A wire network of seven cells at flux 3/8 per square

· 1 2 2 ·
3 4 5 5 6
7 7 7 · ·

Equal digits mark the unit squares of one cell, and thin wires follow the cells' outlines. With f = 3/8 flux quanta per square, bound the lowest eigenvalue λ of (−i d/ds − a)², where a is the vector potential along a wire and junctions are Kirchhoff. In a superconductor, λ sets the Little–Parks shift of Tc.

Bounds are rounded outwards (lower ones down, upper ones up). Percentages come from the printed bounds.

From the picture's lower left corner, the junctions are at A(2, 3), B(1, 2), C(2, 2), D(4, 2), E(0, 1), F(1, 1), G(2, 1), H(3, 1), I(4, 1). A ring of length P whose flux is δ from an integer costs at least (2πδ/P)². Share out each wire's kinetic energy among rings:

cells enclosed | wires | P | flux | level | share | share×level ≥
1 | AB AC BC | 4 | 3/8 | 9π²/256 | 1/5 | 0.0693
2 | AC AD CD | 6 | 3/4 | π²/144 | 3/10 | 0.0205
3 | BE BF EF | 4 | 3/8 | 9π²/256 | 1/10 | 0.0346
6 | DI DI′ | 4 | 3/8 | 9π²/256 | 1/5 | 0.0693
2, 5 | AC AD CG DI GH HI | 8 | 3/2 | π²/64 | 3/10 | 0.0462
3, 7 | BE BF EH FG GH | 10 | 3/2 | π²/100 | 3/10 | 0.0296
4, 7 | BC BF CG EF EH GH | 10 | 3/2 | π²/100 | 3/10 | 0.0296
1, 2, 4 | AB AD BF CD CG FG | 10 | 3/2 | π²/100 | 3/10 | 0.0296
3, 4, 5 | BC BE CD DI EF FG GH HI | 10 | 3/2 | π²/100 | 1/10 | 0.0098
3, 4, 5, 7 | BC BE CD DI EH HI | 12 | 21/8 | π²/256 | 3/10 | 0.0115
1, 2, 5, 6, 7 | AB AD BC CG DI′ EF EH FG HI | 18 | 27/8 | π²/576 | 1/10 | 0.0017

No wire's shares may exceed 1 in all, and each wire collects share×level from every ring through it. The phase θ is for later.

wire | cells beside it | ℓ | θ = 2πf∫x dy | share used | cost per probability
AB | 1 | 2 | −3π/4 | 3/5 | 0.0693 + 0.0296 + 0.0017 = 0.1006
AC | 1, 2 | 1 | −3π/2 | 4/5 | 0.0693 + 0.0205 + 0.0462 = 0.1360
AD | 2 | 3 | −3π | 1 | 0.0205 + 0.0462 + 0.0296 + 0.0017 = 0.0980
BC | 1, 4 | 1 | 0 | 1 | 0.0693 + 0.0296 + 0.0098 + 0.0115 + 0.0017 = 0.1219
BE | 3 | 2 | 0 | 4/5 | 0.0346 + 0.0296 + 0.0098 + 0.0115 = 0.0855
BF | 3, 4 | 1 | −3π/4 | 1 | 0.0346 + 0.0296 + 0.0296 + 0.0296 = 0.1234
CD | 2, 5 | 2 | 0 | 1 | 0.0205 + 0.0296 + 0.0098 + 0.0115 = 0.0714
CG | 4, 5 | 1 | −3π/2 | 1 | 0.0462 + 0.0296 + 0.0296 + 0.0017 = 0.1071
DI | 5, 6 | 1 | −3π | 9/10 | 0.0693 + 0.0462 + 0.0098 + 0.0115 = 0.1368
DI′ | 6 | 3 | −15π/4 | 3/10 | 0.0693 + 0.0017 = 0.0710
EF | 3, 7 | 1 | 0 | 3/5 | 0.0346 + 0.0296 + 0.0098 + 0.0017 = 0.0757
EH | 7 | 5 | 9π/4 | 1 | 0.0296 + 0.0296 + 0.0115 + 0.0017 = 0.0724
FG | 4, 7 | 1 | 0 | 4/5 | 0.0296 + 0.0296 + 0.0098 + 0.0017 = 0.0707
GH | 5, 7 | 1 | 0 | 1 | 0.0462 + 0.0296 + 0.0296 + 0.0098 = 0.1152
HI | 5 | 1 | 0 | 4/5 | 0.0462 + 0.0098 + 0.0115 + 0.0017 = 0.0692

The cheapest wire bounds the whole, so λ ≥ 0.0692, set by HI. From above, London's trial state has constant modulus. If its phase winds (0, 1, 0, 1, 1, 0, 1) times around the cells, its loop currents 2πj obey Kirchhoff's equations, with lengths as resistances and winding − flux as the source:

4j₁ − j₂ − j₄ = −3/8
−j₁ + 6j₂ − 2j₅ = 1 − 3/4
4j₃ − j₄ − j₇ = −3/8
−j₁ − j₃ + 4j₄ − j₅ − j₇ = 1 − 3/8
−2j₂ − j₄ + 6j₅ − j₆ − j₇ = 1 − 3/4
−j₅ + 4j₆ = −3/8
−j₃ − j₄ − j₅ + 8j₇ = 1 − 9/8

Thus j ≈ (−0.0404, 0.0602, −0.0539, 0.1532, 0.0759, −0.0748, 0.0063), and Σj×(right side) ≈ 0.1924. Times 4π², over the total length 26, this gives λ ≤ 0.2922. The windings (0, 1, 1, 0, 1, 0, 1) give the next-lowest value, 0.3069.

Solving on each wire gives an exact count. The levels below k² number Σ⌊kℓ/π⌋ plus the negative pivots of the Hermitian matrix with diagonal Σ cot kℓ and off-diagonals −Σexp(iθ)/sin kℓ.

Here every kℓ is below π, so only the pivots count.

k | pivots, A to I | count
0.3995 | 3.73, 6.16, 5.65, 3.30, 2.52, 4.03, 4.56, 1.65, 0.0030 | 0
0.3996 | 3.73, 6.16, 5.65, 3.30, 2.52, 4.03, 4.56, 1.64, −0.0047 | 1

The count gives 0.159600 ≤ λ ≤ 0.159681. The rings reach 43% of that upper bound, and London's exceeds it by 83%.

The three methods at this and other fields:

flux f | rings' bound, best shares | λ | London's bound | windings
1/16 | 0.0294 | 0.0486 to 0.0487 | 0.0501 | (0, 0, 0, 0, 0, 0, 0)
1/8 | 0.0579 | 0.123 to 0.124 | 0.153 | (0, 0, 0, 0, 0, 0, 1)
3/16 | 0.0746 | 0.143 to 0.144 | 0.196 | (0, 0, 0, 0, 1, 0, 1)
1/4 | 0.0685 | 0.148 to 0.149 | 0.230 | (0, 0, 0, 0, 1, 0, 1)
3/8 | 0.0724 | 0.159600 to 0.159681 | 0.293 | (0, 1, 0, 1, 1, 0, 1)
1/2 | 0.102 | 0.191 to 0.192 | 0.360 | (0, 1, 0, 1, 1, 0, 2)